Stacking of close-packed layers, with J₁, J₂, J₃, J₄, J₅, K and L

An infinite stack of close-packed layers has each layer in position A, B or C, unlike the one below. Let σᵢ = +1 if the step to layer i is A→B, B→C or C→A, and −1 otherwise. The energy is the sum over i of w = −J₁σᵢ₋₁σᵢ − J₂σᵢ₋₂σᵢ − J₃σᵢ₋₃σᵢ − J₄σᵢ₋₄σᵢ − J₅σᵢ₋₅σᵢ − Kσᵢ₋₄σᵢ₋₃σᵢ₋₁σᵢ − Lσᵢ₋₅σᵢ₋₃σᵢ₋₂σᵢ. Bound the least energy per layer, E₀, over all sequences, for (J₁, J₂, J₃, J₄, J₅, K, L) = (2, 3, −2, −1, 1, −2, −1), (−2, −1, −1, −2, −1, 1, −2) and (8, −9, −4, −7, 2, −7, −3).

Call a layer h if its two neighbours have the same position, and c otherwise. Then σ changes sign exactly at the h layers, so the letters fix every term. A sequence is a walk v → v′ on 16 states, the last four symbols, and w(x) is the cost of appending x. For any function u, u(v′) − u(v) telescopes, so E₀ ≥ min [w + u(v′) − u(v)] over all steps. Any cycle's mean cost is an upper bound, and the best u reaches the minimum mean cycle.

For (2, 3, −2, −1, 1, −2, −1), no step is cheaper than appending c to chhc, so E₀ ≥ −2 − 3 − 2 + 1 − 1 − 2 − 1 = −10. Howard's policy iteration chooses one step p from each state, at first the cheapest. It keeps the best cycle, reroutes the states that miss it, and solves u(v) = w − (cycle mean) + u(v′) along p. The next round takes the steps of least w + u(v′). The table gives each round's p, after rerouting, and its u.

v | w(c) | w(h) | p₁ | u₁ | p₂ | u₂ | p₃ | u₃
cccc | 0 | 0 | c | 0 | h | 20/7 | h | 20/7
ccch | 0 | 0 | c | −10 | h | 0 | h | 0
cchc | −4 | 4 | c | −10 | h | 34/7 | c | −10/7
cchh | 4 | −4 | h | −20 | h | −20/7 | h | −20/7
chcc | −6 | 6 | c | −6 | c | −2/7 | c | −2/7
chch | −2 | 2 | c | −16 | h | −2 | c | −32/7
chhc | −10 | 10 | c | −16 | c | −52/7 | c | −52/7
chhh | 2 | −2 | h | −16 | h | −12/7 | h | −12/7
hccc | 0 | 0 | c | 0 | h | 20/7 | h | 20/7
hcch | 0 | 0 | c | −10 | h | 0 | h | 0
hchc | −8 | 8 | c | −14 | c | −38/7 | c | −38/7
hchh | 8 | −8 | h | −24 | h | −48/7 | h | −48/7
hhcc | −6 | 6 | c | −6 | c | −2/7 | c | −2/7
hhch | −2 | 2 | c | −16 | h | −2 | c | −32/7
hhhc | −6 | 6 | c | −12 | c | −24/7 | c | −24/7
hhhh | −2 | 2 | c | −14 | c | −18/7 | c | −18/7

Gaps are relative to the full range of the energy per layer, from the minimum to the maximum mean cycle, 200/21.
Round 1: repeating (c) = 3C gives E₀ ≤ 0. A worst step, cccc → ccch, gives E₀ ≥ −10, a gap of 105%.
Round 2: repeating (hhhccch) = 7H gives E₀ ≤ −20/7. The worst step, cchc → chcc, gives E₀ ≥ −4 − 2/7 − 34/7 = −64/7, a gap of 66%.
Round 3: repeating (hhhccch) = 7H gives E₀ ≤ −20/7. Take u = u₃. Then no excess Δ = w + u(v′) − u(v) + 20/7 is negative:

v | u | Δ(c) | Δ(h)
cccc | 20/7 | 20/7 | 0
ccch | 0 | 10/7 | 0
cchc | −10/7 | 0 | 26/7
cchh | −20/7 | 16/7 | 0
chcc | −2/7 | 0 | 64/7
chch | −32/7 | 0 | 18/7
chhc | −52/7 | 0 | 110/7
chhh | −12/7 | 22/7 | 0
hccc | 20/7 | 20/7 | 0
hcch | 0 | 10/7 | 0
hchc | −38/7 | 0 | 82/7
hchh | −48/7 | 72/7 | 0
hhcc | −2/7 | 0 | 64/7
hhch | −32/7 | 0 | 18/7
hhhc | −24/7 | 0 | 54/7
hhhh | −18/7 | 0 | 34/7

Δ vanishes along hhhh → hhhc → hhcc → hccc → ccch → cchh → chhh → hhhh, which repeats (ccchhhh), the polytype 7H with layers ABCABAB, so E₀ = (J₁ − 3J₂ + J₃ + J₄ − 3J₅ + 5K − 3L)/7 = −20/7. No other cycle ties. A cheapest fault, …(ccchhhh) ccchccchhhh (ccchhhh)…, pays 10/7 on ccch → cchc. Now vary J₃ alone. As E₀ is concave, certificates at the crossings and limits (not shown) prove the whole table.

a ground state | E₀ | range
(cch) = 6H | (8 + 3J₃)/3 | J₃ ≤ −25/3
(ccch) = 8H | (J₃ − 3)/2 | −25/3 ≤ J₃ ≤ −3
(ccchhhh) = 7H | (J₃ − 18)/7 | −3 ≤ J₃ ≤ −2/3
(ccchh) = 5H | (−14 − J₃)/5 | −2/3 ≤ J₃ ≤ 1
(c) = 3C | −2 − J₃ | J₃ ≥ 1

For (−2, −1, −1, −2, −1, 1, −2), no step is cheaper than appending h to cccc, so E₀ ≥ −2 − 1 − 1 − 2 − 1 + 1 − 2 = −8.

v | w(c) | w(h) | p₁ | u₁ | p₂ | u₂ | p₃ | u₃ | p₄ | u₄
cccc | 8 | −8 | h | −6 | h | −12 | h | −12 | h | 0
ccch | −6 | 6 | c | 0 | c | −32/5 | c | −32/5 | c | 16/3
cchc | 0 | 0 | c | 4 | h | −14/5 | h | −14/5 | h | 26/3
cchh | 2 | −2 | h | 2 | h | 2/5 | h | 2/5 | h | 34/3
chcc | 0 | 0 | c | 2 | c | −26/5 | c | −26/5 | c | 22/3
chch | 6 | −6 | h | −4 | h | −26/5 | h | −26/5 | h | 6
chhc | 4 | −4 | h | 2 | h | −4/5 | h | −4/5 | h | 28/3
chhh | 2 | −2 | h | 2 | h | 0 | h | 0 | h | 32/3
hccc | 2 | −2 | h | 0 | c | −38/5 | c | −38/5 | c | 14/3
hcch | 0 | 0 | c | 6 | h | 14/5 | c | −2/5 | c | 34/3
hchc | −2 | 2 | c | 2 | h | −4/5 | c | −24/5 | c | 8
hchh | 4 | −4 | h | 0 | h | −8/5 | h | −8/5 | h | 28/3
hhcc | 6 | −6 | h | 2 | h | −4/5 | h | −4 | h | 8
hhch | 0 | 0 | c | 4 | h | 4/5 | h | 4/5 | c | 32/3
hhhc | 6 | −6 | h | 0 | h | −14/5 | h | −14/5 | h | 22/3
hhhh | 0 | 0 | c | 2 | c | −2/5 | c | −2/5 | c | 10

Gaps are relative to the full range, 32/3.
Round 1: repeating (ccch) = 8H gives E₀ ≤ −2. The worst step, cchc → chch, gives E₀ ≥ −4 − 4 = −8, a gap of 56%.
Round 2: repeating (hchhh) = 15R gives E₀ ≤ −12/5. The worst step, hchc → chcc, gives E₀ ≥ −2 − 26/5 + 4/5 = −32/5, a gap of 38%.
Round 3: repeating (hchhh) = 15R gives E₀ ≤ −12/5. The worst step, hhch → hchc, gives E₀ ≥ −24/5 − 4/5 = −28/5, a gap of 30%.
Round 4: repeating (hchhhhchcccc) = 36R gives E₀ ≤ −8/3. Take u = u₄. Then no excess Δ = w + u(v′) − u(v) + 8/3 is negative:

v | u | Δ(c) | Δ(h)
cccc | 0 | 32/3 | 0
ccch | 16/3 | 0 | 44/3
cchc | 26/3 | 4/3 | 0
cchh | 34/3 | 8/3 | 0
chcc | 22/3 | 0 | 20/3
chch | 6 | 32/3 | 0
chhc | 28/3 | 16/3 | 0
chhh | 32/3 | 4/3 | 0
hccc | 14/3 | 0 | 4/3
hcch | 34/3 | 0 | 8/3
hchc | 8 | 0 | 8/3
hchh | 28/3 | 20/3 | 0
hhcc | 8 | 16/3 | 0
hhch | 32/3 | 0 | 4/3
hhhc | 22/3 | 28/3 | 0
hhhh | 10 | 0 | 8/3

Δ vanishes along hhch → hchc → chcc → hccc → cccc → ccch → cchc → chch → hchh → chhh → hhhh → hhhc → hhch, which repeats (cccchchhhhch), the polytype 36R with layers ABCABCBABABACABCABACACACBCABCACBCBCB, so E₀ = (J₄ + 3L)/3 = −8/3. No other cycle ties. A cheapest fault, …(cccchchhhhch) hhhch (cccchchhhhch)…, pays 4/3 on hhch → hchh. Now vary K alone.

a ground state | E₀ | range
(ccchhh) = 12H | (5 + 3K)/3 | K ≤ −6
(chchhh) = 6H | (K − 7)/3 | −6 ≤ K ≤ −2
(ccchchhhch) = 20H | (K − 13)/5 | −2 ≤ K ≤ −1/3
(cccchchhhhch) = 36R | −8/3 | −1/3 ≤ K ≤ 7/3
(cccch) = 10H | (−11 − K)/5 | 7/3 ≤ K ≤ 4
(h) = 2H | 1 − K | K ≥ 4

For (8, −9, −4, −7, 2, −7, −3), no step is cheaper than appending c to hhhh, so E₀ ≥ −8 − 9 + 4 − 7 − 2 − 7 − 3 = −32.

v | w(c) | w(h) | p₁ | u₁
cccc | 20 | −20 | h | −20/3
ccch | −22 | 22 | c | 0
cchc | 2 | −2 | h | 26/3
cchh | −4 | 4 | c | 46/3
chcc | −10 | 10 | c | −4/3
chch | −20 | 20 | c | −8/3
chhc | −8 | 8 | c | 6
chhh | −22 | 22 | c | −2
hccc | 18 | −18 | h | −14/3
hcch | −20 | 20 | c | 2
hchc | −8 | 8 | c | 4
hchh | 6 | −6 | h | 16/3
hhcc | −8 | 8 | c | 2/3
hhch | −22 | 22 | c | −14/3
hhhc | 2 | −2 | h | 20/3
hhhh | −32 | 32 | c | −12

Round 1: repeating (chccch) = 18R gives E₀ ≤ −40/3. Take u = u₁. Then no excess Δ = w + u(v′) − u(v) + 40/3 is negative:

v | u | Δ(c) | Δ(h)
cccc | −20/3 | 100/3 | 0
ccch | 0 | 0 | 152/3
cchc | 26/3 | 16/3 | 0
cchh | 46/3 | 0 | 0
chcc | −4/3 | 0 | 80/3
chch | −8/3 | 0 | 124/3
chhc | 6 | 0 | 32/3
chhh | −2 | 0 | 76/3
hccc | −14/3 | 88/3 | 0
hcch | 2 | 0 | 140/3
hchc | 4 | 0 | 44/3
hchh | 16/3 | 20 | 0
hhcc | 2/3 | 0 | 68/3
hhch | −14/3 | 0 | 136/3
hhhc | 20/3 | 28/3 | 0
hhhh | −12 | 0 | 136/3

Δ vanishes along chch → hchc → chcc → hccc → ccch → cchc → chch, which repeats (ccchch), the polytype 18R with layers ABCABACABCACBCABCB, so E₀ = (J₂ + J₃ + J₄ + K + L − J₁ − J₅)/3 = −40/3. No other cycle ties. A cheapest fault, …(ccchch) ccchccchch (ccchch)…, pays 16/3 on cchc → chcc. Now vary J₃ alone.

a ground state | E₀ | range
(cch) = 6H | (4 + 3J₃)/3 | J₃ ≤ −68/3
(ccch) = 8H | (J₃ − 20)/2 | −68/3 ≤ J₃ ≤ −12
(ccchch) = 18R | (J₃ − 36)/3 | −12 ≤ J₃ ≤ 42/5
(ccchchhhch) = 20H | −46/5 | 42/5 ≤ J₃ ≤ 52/5
(chhh) = 8H | (−8 − J₃)/2 | 52/5 ≤ J₃ ≤ 24
(chh) = 9R | 8 − J₃ | J₃ ≥ 24